(s + d)⊗h pseudo-Jahn–Teller model with anharmonicity: lowest level of a sector

A level |s⟩ (σz = −1) and five degenerate levels |i⟩ (σz = +1) are mixed by five degenerate vibrations aᵢ. Their number of quanta, N = Σaᵢ†aᵢ, has no cut-off, and in units of one quantum
H = N + 1.5σz + 0.05N(N − 1) + 0.8Σᵢ(|s⟩⟨i| + |i⟩⟨s|)(aᵢ + aᵢ†).
Enclose the lowest energy E among the states that H connects to |s⟩ with no quanta.

Bounds, which may include a small safety margin, are rounded outwards (lower ones down, upper ones up). Gaps, misses and percentage errors come from the printed numbers.

Rotations and reflections leave one state for each N: (Σaᵢ†²)ʲ on the starting state for N = 2j, and Σaᵢ†|i⟩⟨s| on that for N = 2j+1. Raising an |s⟩ state gives Σaᵢaᵢ† = N + 5 as the squared norm, and lowering it gives N. In this chain d(n) = ⟨n|H|n⟩ and β(n) = ⟨n−1|H|n⟩², counting sites from 0.
d(2j) = 2j − 1.5 + 0.05(2j)(2j−1) = 0.2j² + 1.9j − 1.5, β(2j) = 0.64(2j).
d(2j+1) = (2j+1) + 1.5 + 0.05(2j+1)(2j) = 0.2j² + 2.1j + 2.5, β(2j+1) = 0.64(2j+5).
Thus d = −1.5, 2.5, 0.6, 4.8, 3.1, 7.5, 6, 10.6, … and β = 0, 3.2, 1.28, 4.48, 2.56, 5.76, 3.84, 7.04, ….

For any weight q > 0, a link can lower the energy by at most qψ(n)² + (β/q)ψ(n−1)², by a completed square. So H ≥ diag R, with R(n) = d(n) − q(n) − β(n+1)/q(n+1) and q(0) = 0. The weights q(2j) = 0.8(2j) and q(2j+1) = 0.8(2j+5) give
R(2j) = 0.2j² + 1.9j − 1.5 − 0.8(2j) − 0.8 = 0.2j² + 0.3j − 2.3,
R(2j+1) = 0.2j² + 2.1j + 2.5 − 0.8(2j+5) − 0.8 = 0.2j² + 0.5j − 2.3.
So R = −2.3, −2.3, −1.8, −1.6, −0.9, … and E ≥ R(0) = −2.3.

Now keep sites 0 to 5 exact. Beyond site 5, R(n) ≥ R(6) = 0.4 ≥ x = −2.267, so there the pivots of H − x, eliminated inwards by p(n) = d(n) − x − β(n+1)/p(n+1), are at least q(n). From q(6) = 4.8, rounding down:
p(5): 9.767 − 3.84/4.8 → 8.967
p(4): 5.367 − 5.76/8.967 → 4.724
p(3): 7.067 − 2.56/4.724 → 6.525
p(2): 2.867 − 4.48/6.525 → 2.18
p(1): 4.767 − 1.28/2.18 → 4.179
p(0): 0.767 − 3.2/4.179 → 0.001
All are positive, so E ≥ −2.267. The state ψ = (50, −21, 11, −4, 1) has Σψ² = 3079 and Σdψ² = −3750 + 1102.5 + 72.6 + 76.8 + 3.1 = −2495, and the links subtract 2(1050√3.2 + 231√1.28 + 44√4.48 + 4√2.56) ≥ 4478.3, so ⟨H⟩ ≤ (−2495 − 4478.3)/3079 ≤ −2.264.

The coupling lowers the level by S = d(0) − E ≈ 0.766. Each row is a separate certificate, whose pivots keep more digits than the worked ones.
last site kept | lower (pivots) | upper (chain cut there) | gap/S | time
1 | −2.31 | −2.18 | 0.17 | 3 ms
2 | −2.271 | −2.245 | 0.034 | 4 ms
3 | −2.2670 | −2.2637 | 0.0043 | 4 ms
4 | −2.26592 | −2.26556 | 4.7e-4 | 3 ms
6 | −2.2658259 | −2.2658242 | 2.2e-6 | 3 ms
7 | −2.265825423 | −2.265825347 | 9.9e-8 | 5 ms

The bound −2.3 misses by 4.5% of S, of which 69% is ⟨R⟩ − R(0) and 31% the dropped squares. Uncertified, ⟨N⟩ ≈ 0.242 and ⟨σz⟩ ≈ −0.696.

Second-order perturbation theory about site 0 gives −1.5 − 3.2/4 ≈ −2.3000, which is too low by 4.5% of S. Fourth order adds (3.2/4²)(3.2/4 − 1.28/2.1) ≈ 0.0381, and the sum, −2.2619, is too high by 0.51% of S.

With the couplings scaled by λ, new round weights, and the miss and S taken from each row's upper bound:
λ | bound from the least R | E | its miss/S
0.25 | −1.550000 | [−1.549853, −1.549852] | 0.30%
0.5 | −1.70000 | [−1.69769, −1.69768] | 1.2%
1.5 | −3.300 | [−3.148, −3.147] | 9.3%
2 | −4.548 | [−4.284, −4.283] | 9.5%
3 | −7.560 | [−7.161, −7.160] | 7.1%